Laser alignment of propiolamide at 10 GW/cm²

Treat propiolamide (SMILES C#CC(N)=O) as a rigid rotor with polarizabilities 9.81, 6.91 and 4.54 Å³ along its principal axes of inertia a, b and c (B3LYP/def2-SVPD), in a linearly polarized, nonresonant laser. With no angular momentum about the polarization, a state is a function of the polarization's direction n = (x, y, z) in that frame. In GHz, with L = −i n×∇ on the unit sphere, rounded rotational constants, a coupling of 0.3163 per Å³·GW/cm² and an isotropic shift dropped,

H = 11.4 L_x² + 4.09 L_y² + 3.01 L_z² − 16.7x² − 7.5y².

Ignoring nuclear spin, bound the ground level E, the distance δ to the lowest level that is odd under n → −n, and the alignment ⟨x²⟩. All claims are about this model, not about experiment.

Bounds, including derived ones, are rounded outwards (lower ones down, upper ones up). Percentages come from the printed numbers.

Write X = x², Y = y² and Z = z², so that X + Y + Z = 1. Since ‖(iL_x − w·yz)ψ‖² ≥ 0, L_x² ≥ w(Z − Y) − w²YZ for any real w, and cyclically for the other axes. The choices w = (−0.1854, 1.246, −1.09) give

11.4 L_x² ≥ −2.11356(Z − Y) − 0.391854024YZ,
4.09 L_y² ≥ 5.09614(X − Z) − 6.34979044ZX,
3.01 L_z² ≥ −3.2809(Y − X) − 3.576181XY,

so H ≥ U ≈ −8.323X − 8.6673Y − 7.2097Z − 0.3919YZ − 6.3498ZX − 3.5762XY. A quadratic on a triangle is lowest at a corner, or at a stationary point of an edge or of the inside. The corners give −8.3230, −8.6673 and −7.2097, and the stationary points −9.4026 at (0.588, 0, 0.412) and −9.3975 at (0.452, 0.548, 0). Hence E ≥ −9.403, where the potential alone gives −16.7.

The table shows what each square is worth, with the other w's optimized again. If the w's add to zero, U is the local energy of the exponential of a quadratic form, as in Barta's method. Slack is the distance to the best upper bound below, −8.8640461, relative to the zero-point energy 7.84.

choice | bound | slack
all three free | −9.403 | 6.9%
sum zero: (−0.178, 1.26, −1.082) | −9.407 | 6.9%
without 11.4 L_x² | −9.652 | 10%
without 4.09 L_y² | −11.03 | 28%
without 3.01 L_z² | −10.51 | 21%

Here the third free parameter gains almost nothing over Barta's form.

From above, a constant has energy −24.2/3, so E ≤ −8.066, too high by 10% of the zero-point energy. To converge, keep the spherical harmonics of one parity up to degree J (Ritz's upper bound), and among the rest replace the potential by −16.7. That lowers H and leaves only degree J + 2 coupled, while higher degrees lie above 3.01(J + 4)(J + 5) − 16.7.

J (even, odd) | E | odd level | δ | time
0, 1 | [−9.2, −8.0] | [−4.81, −4.41] | [3.1, 4.8] | 9 ms
2, 3 | [−8.8647, −8.8579] | [−4.74044, −4.73943] | [4.1174, 4.1253] | 10 ms
4, 5 | [−8.8640531, −8.8640461] | [−4.74037126, −4.74037070] | [4.12367, 4.12369] | 10 ms

This passes the three squares at J = 0. Without the laser δ would be 7.1, so it is now 0.58 of that. E is concave in the coefficient 16.7 of −x², with slope −⟨x²⟩. It is at least −8.77371 at 16.5 and −8.95481 at 16.9, and at most −8.86404 midway. So (−8.77371 + 8.86404)/0.2 ≤ ⟨x²⟩ ≤ (−8.86404 + 8.95481)/0.2, and the a axis of propiolamide has 0.4516 ≤ ⟨x²⟩ ≤ 0.4539. The last Ritz state has means (0.453, 0.284, 0.263) for (X, Y, Z), uncertified.

Gaps and ratios use the printed bounds unless stated. Intermediate decimals and uncertified values are each rounded from full precision.